Lowest level of an octomino with hard, free and attractive walls

A B C ·
· D · ·
E F G H

In the union of these 8 unit squares, a particle has the energy ∫|∇ψ|² + ∮αψ², so that ∂ψ/∂n + αψ = 0 on the boundary. Here α = −0.5 along the bottom of A and the left of D; α = 0 (free, or Neumann) along the left of E, the left of A and the right of C; and α = ∞ (hard, ψ = 0) on every other wall. Bound the lowest eigenvalue λ, in the continuum, and decide its sign. Also bound s = ∫ψ² over the walls with α = −0.5, for the normalized ground state.

Bounds are rounded outwards (lower ones down, upper ones up). Gaps and the bounds on s come from the printed numbers.

Along a straight run of squares, the energy per unit probability is at least the lowest level of an interval with the same length and end coefficients.

direction | runs | length | α at the ends | level ≥
along x | ABC | 3 | 0, 0 | 0
along x | D | 1 | −0.5, ∞ | 1.358
along x | EFGH | 4 | 0, ∞ | 0.154
along y | A | 1 | −0.5, ∞ | 1.358
along y | BDF | 3 | ∞, ∞ | 1.096
along y | C, E, G, H | 1 | ∞, ∞ | 9.869

No square's two runs are cheaper than B's, so slicing gives λ ≥ 1.096.

From above, try a piecewise bilinear ψ with these corner values:

0 0 0 0 ·
6 3 0 0 ·
0 0 0 0 0
0 0 0 0 0

Summed over A to H, ∫|∇ψ|² = (144 + 36 + 0 + 36 + 0 + 0 + 0 + 0)/6 = 36 and ∫ψ² = (252 + 36 + 0 + 36 + 0 + 0 + 0 + 0)/36 = 9. The integral of ψ² is 24 where α = −0.5. So λ ≤ 8/3 ≤ 2.667.

Hersch's method gives each shared edge its own number p, and adds p∫ψ² over that edge to the energy on one side and −p∫ψ² on the other, which changes nothing in total. Each square then separates into intervals with these Robin coefficients at their ends (α at walls), and λ is at least the lowest square's level. The table gives each interval's two coefficients and its ground state, with rounded constants and coordinates measured within the square, and adds up the exact levels, each rounded down.

square | x ends: ground state | y ends: ground state | level ≥
A | (0, 1.01): cos(0.863x) | (−0.5, ∞): sin(1.17(1−y)) | 0.745 + 1.358 = 2.103
B | (−1.01, 2.76): sinh(0.816(1−x) + 0.30) | (0.16, ∞): sin(1.67(1−y)) | −0.666 + 2.777 = 2.111
C | (−2.76, 0): cosh(2.78(1−x)) | (∞, ∞): sin(πy) | −7.736 + 9.869 = 2.133
D | (−0.5, ∞): sin(1.17(1−x)) | (1.48, −0.16): sin(0.860y + 0.53) | 1.358 + 0.740 = 2.098
E | (0, −2.76): cosh(2.78x) | (∞, ∞): sin(πy) | −7.736 + 9.869 = 2.133
F | (2.76, 2.78): cos(1.93x − 0.96) | (∞, −1.48): sinh(1.26y) | 3.710 − 1.586 = 2.124
G | (−2.78, 2.8): sinh(2.78(1−x) + 2.8) | (∞, ∞): sin(πy) | −7.728 + 9.869 = 2.141
H | (−2.8, ∞): sinh(2.78(1−x)) | (∞, ∞): sin(πy) | −7.720 + 9.869 = 2.149

Hence λ ≥ 2.098, set by D. Subdividing tightens this. Each row below uses the optimal p on its grid for the lower bound, and Rayleigh–Ritz with piecewise biquadratic functions for the upper one. The best trial state's kinetic energy is 3.25. Graded parts grow as 1:3:5:… from both ends.

parts per side | numbers p | functions | lower | upper | gap/kinetic energy | time
1 | 7 | 22 | 2.104 | 2.265 | 5.0% | 8 ms
2 equal | 46 | 110 | 2.134 | 2.231 | 3.0% | 10 ms
4 graded | 220 | 478 | 2.174 | 2.213 | 1.2% | 40 ms
8 graded | 952 | 1982 | 2.191 | 2.207 | 0.49% | 0.1 s
16 graded | 3952 | 8062 | 2.1987 | 2.2047 | 0.18% | 0.4 s

The attraction is too weak to pull λ below zero, which slicing is the first to prove.

If α = −0.5 is changed to β, the old ground state shows that the new level is at most 2.2047 + (β + 0.5)s.

β | lower | upper | hence
−0.75 | 1.6401 | 1.6480 | s ≤ 2.26
−0.55 | 2.0907 | 2.0993 | s ≤ 2.28
−0.45 | 2.2999 | 2.3088 | s ≥ 1.90
−0.25 | 2.6882 | 2.6979 | s ≥ 1.93

The best biquadratic trial state has s = 2.09, with 85.7% along the bottom of A and 14.3% along the left of D.